The one-dimensional soft-Coulomb model of Be²⁺

Two electrons on a continuous line repel by w(r) = 1/√(r² + 2.25), in atomic units. A nucleus of charge 4 attracts each with v(x) = −4/√(x² + 2.25). E is the lowest singlet, and E′ the lowest triplet.

Bounds, including those on v, orbital energies and Onsager's cost, are rounded outwards (lower ones down, upper ones up). Tabulated gaps and the percentage recovered come from the printed numbers.

Cutting the line at ±9 with Neumann conditions can only lower E, and v ≥ −0.439 outside. With one or two electrons out there, their repulsion dropped and the rest bounded as below, the energy is at least −2.220 − 0.439 = −2.659 or −2 × 0.439 = −0.878. So a lower bound for |x| < 9 holds on the whole line, up to −2.659.

At the nucleus, v(0) = −8/3. Inside the cuts, orbitals 1 to 5 have energies of at least −2.220, −1.503, −1.062, −0.781, −0.600. Dropping w gives E ≥ −2 × 2.220 = −4.440.

Onsager: w is positive definite, so the two electrons with countercharge 1.7 at 0 have energy ≥ 0, self-terms included. In place of their repulsion, v becomes −2.3/√(x² + 2.25), at a cost of ½(2 + 1.7²)w(0) ≤ 1.630. The new levels inside the cuts give E ≥ −2 × 1.212 − 1.630 = −4.054, recovering 70% of w's effect (about 0.555).

A preliminary trial state gives E ≤ −3.88. Bazley's inequality w ≥ P[P(w + c)⁻¹P]⁻¹P − c holds for any projection P and shift c > 0. If P keeps the orbital products with energy under the cutoff −3.88 + c, all others stay at or above −3.88, and a finite matrix gives the bound. For the orbitals (1,1) alone, ⟨w⟩ ≈ 0.562 would become 1/1.438 − 0.15 ≈ 0.545 at c = 0.15. The cutoff −3.73 keeps one singlet and gives −3.894. The best trial state's main configurations in the first eight orbitals have these uncertified weights.
orbitals | energy | in that matrix's lowest state | in the best trial state
(1,1) | −2 × 2.220 = −4.440 | 1.0000 | 0.9936
(1,3) | −2.220 − 1.062 = −3.282 | left out | 0.0037
(2,2) | −2 × 1.503 = −3.006 | left out | 0.0021
(1,5) | −2.220 − 0.600 = −2.820 | left out | 0.0002
all others | – | under 0.0005 | 0.0004

Rayleigh–Ritz with walls at ±9 gives upper bounds, and gaps are relative to w's effect, 0.555.
c | cutoff | Neumann states | lower | upper | gap | time
0.15 | −3.73 | 1 | −3.894 | −3.877 | 3.1% | 20 ms
0.7 | −3.18 | 3 | −3.8860 | −3.8806 | 0.97% | 40 ms
1.5 | −2.38 | 10 | −3.88479 | −3.88397 | 0.15% | 60 ms
3 | −0.88 | 39 | −3.884600 | −3.884507 | 0.017% | 70 ms
10 | 6.12 | 233 | −3.8845805 | −3.8845796 | 0.00016% | 70 ms
So −3.8845805 ≤ E ≤ −3.8845796. Even without w, the enclosures of the orbital energies would leave a gap of 4.4×10⁻⁷. The trial state has ⟨w⟩ ≈ 0.546 and largest natural occupations 1.995, 0.005, under 0.001, under 0.001.

The same method encloses the other state.
state | bound without w (inside the cuts) | main orbitals and weight | lower | upper | minus E
lowest triplet | −3.723 | (1,2), 99% | −3.3160989 | −3.3160974 | [0.5684807, 0.5684831]

Heavier nuclei give:
nuclear charge | E | E′ − E
5 | [−5.08273, −5.08272] | [0.69615, 0.69617]
6 | [−6.29513, −6.29512] | [0.81199, 0.81201]
8 | [−8.74906, −8.74905] | [1.01820, 1.01822]